Bounds on the spin states of a ligand-bridged chain of three spin-1/2 ions

The cluster has five orbitals and seven electrons, with model parameters in eV:
- ions A, B and C: orbital d₁ at ε = 1; U = 3
- ligands L and M: orbital p at ε = 0; no interaction
Each atom has Σ εᵢnᵢ + U Σ nᵢ↑nᵢ↓. The hopping −t Σσ (c†ᵢσ cⱼσ + h.c.) has t = 1.5 for A(d₁)–L(p), B(d₁)–L(p), B(d₁)–M(p) and C(d₁)–M(p).

E(S) is this finite model's lowest energy with total spin S, measured from 3 eV, the rounded minimum without hopping. Which spin is lowest, and how much of the Hilbert space does a proof need?

Bounds are rounded outwards (lower ones down, upper ones up, after a tiny safety margin that can shift even round values). Differences and percentages come from the printed numbers.

Write n(s) for an atom with n electrons and spin s. The atomic multiplets used below are
- A, B and C: 0(0) at 0; 1(1/2) at 1; 2(0) at 5
- L and M: 0 for any filling

Sort the states of spin S into classes by the multiplet on each atom, merging classes that differ by a symmetry of the bond pattern. If a state's parts have lengths xₖ, then ⟨H⟩ ≥ Σ fₖxₖ² − 2Σ τₖₗxₖxₗ, where fₖ is class k's atomic energy and τₖₗ, for l < k, is the norm of the hopping between two classes. So this comparison matrix's lowest eigenvalue bounds E(S) from below. The matrix has 16 classes for S = 1/2 and six classes for S = 3/2.

class | A L B M C | f | τ to earlier rows, S = 1/2 | τ to earlier rows, S = 3/2 | x² at the bound, S = 1/2 | true weight
1 | 1(1/2) 2(0) 1(1/2) 2(0) 1(1/2) | 0 | – | – | 0.441 | 0.493
2 | 1(1/2) 2(0) 2(0) 2(0) 0(0) | 3 | – | no such state | 0.025 | 0.023
3 | 2(0) 2(0) 0(0) 2(0) 1(1/2) | 3 | – | no such state | 0.069 | 0.055
4 | 2(0) 2(0) 1(1/2) 2(0) 0(0) | 3 | – | no such state | 0.010 | 0.005
5 | 1(1/2) 2(0) 2(0) 1(1/2) 1(1/2) | 4 | 2.12 to 1, 2.12 to 2 | 2.12 to 1 | 0.130 | 0.133
6 | 2(0) 1(1/2) 1(1/2) 2(0) 1(1/2) | 4 | 2.12 to 1, 2.12 to 3 | 2.12 to 1 | 0.190 | 0.185
7 | 2(0) 2(0) 1(1/2) 1(1/2) 1(1/2) | 4 | 2.12 to 3, 2.12 to 4 | – | 0.036 | 0.022
8 | 2(0) 1(1/2) 2(0) 2(0) 0(0) | 7 | 1.50 to 2, 1.50 to 4 | no such state | 0.006 | 0.005
9 | 2(0) 2(0) 0(0) 1(1/2) 2(0) | 7 | 1.50 to 3 | no such state | 0.007 | 0.006
10 | 2(0) 2(0) 2(0) 1(1/2) 0(0) | 7 | 1.50 to 4 | no such state | 0.0005 | 0.0003
11 | 2(0) 0(0) 2(0) 2(0) 1(1/2) | 8 | 2.12 to 5, 2.12 to 6 | no such state | 0.029 | 0.026
12 | 2(0) 1(1/2) 1(1/2) 1(1/2) 2(0) | 8 | 2.12 to 6, 2.60 to 9 | 2.12 to 6 | 0.016 | 0.015
13 | 2(0) 1(1/2) 2(0) 1(1/2) 1(1/2) | 8 | 1.50 to 5, 1.50 to 6, 1.50 to 7, 2.12 to 8 | 1.50 to 5, 1.50 to 6, 1.50 to 7 | 0.029 | 0.025
14 | 2(0) 2(0) 1(1/2) 0(0) 2(0) | 8 | 2.12 to 7, 1.50 to 9 | no such state | 0.004 | 0.002
15 | 2(0) 2(0) 2(0) 0(0) 1(1/2) | 8 | 2.12 to 7, 1.50 to 10 | no such state | 0.002 | 0.0009
16 | 2(0) 1(1/2) 2(0) 0(0) 2(0) | 12 | 1.50 to 11, 2.60 to 12, 2.12 to 13, 1.50 to 14 | no such state | 0.005 | 0.004

With their entries unrounded, the matrices' lowest eigenvalues are at least −2.545 and −1.779. Next, keep all states below a cut in f. Alone they give an upper bound. Keeping their coupling to the rest, whose own block is replaced by floors from its comparison matrix, gives a lower bound. For S = 1/2 the cuts keep 2, 20 and 38 of 40 states. The last row is a verified diagonalization, and the others took 0.1 s in all.

method | E(1/2) | E(3/2)
classes by charge alone | ≥ −2.545 | ≥ −1.779
classes by multiplet | ≥ −2.545 | ≥ −1.779
cut at 1 eV | [−2.545, 0.001] | [−1.779, 0.001]
cut at 6 eV | [−2.545, −1.803] | [−1.779, −1.605]
cut at 10 eV | [−2.377, −2.323] | [−1.779, −1.778]
all states | [−2.3764, −2.3763] | [−1.7788, −1.7787]

For S = 1/2 the multiplet bound misses the last row's upper end by 0.1687 eV, or 7.1% of |E(1/2)|, which measures the gain from hopping. Making the true state's couplings between classes all negative changes nothing, so the slack comes from its parts not attaining the norms and floors. The ground state is a doublet, and the quartet is 597.5 to 597.7 meV higher. Given its upper bound, the rows down to classes by charge alone already exclude the other spin shown.

With every hopping scaled, the bound by multiplet and a numerical eigenvector give these brackets.

factor | E(1/2) | E(3/2) | width/|E(1/2)|
0.25 | [−0.1432, −0.1418] | [−0.13768, −0.13767] | 0.99%
0.5 | [−0.599, −0.579] | [−0.52085, −0.52084] | 3.5%
1.5 | [−5.394, −5.021] | [−3.39076, −3.39075] | 7.4%
2 | [−8.562, −8.009] | [−5.17332, −5.17331] | 6.9%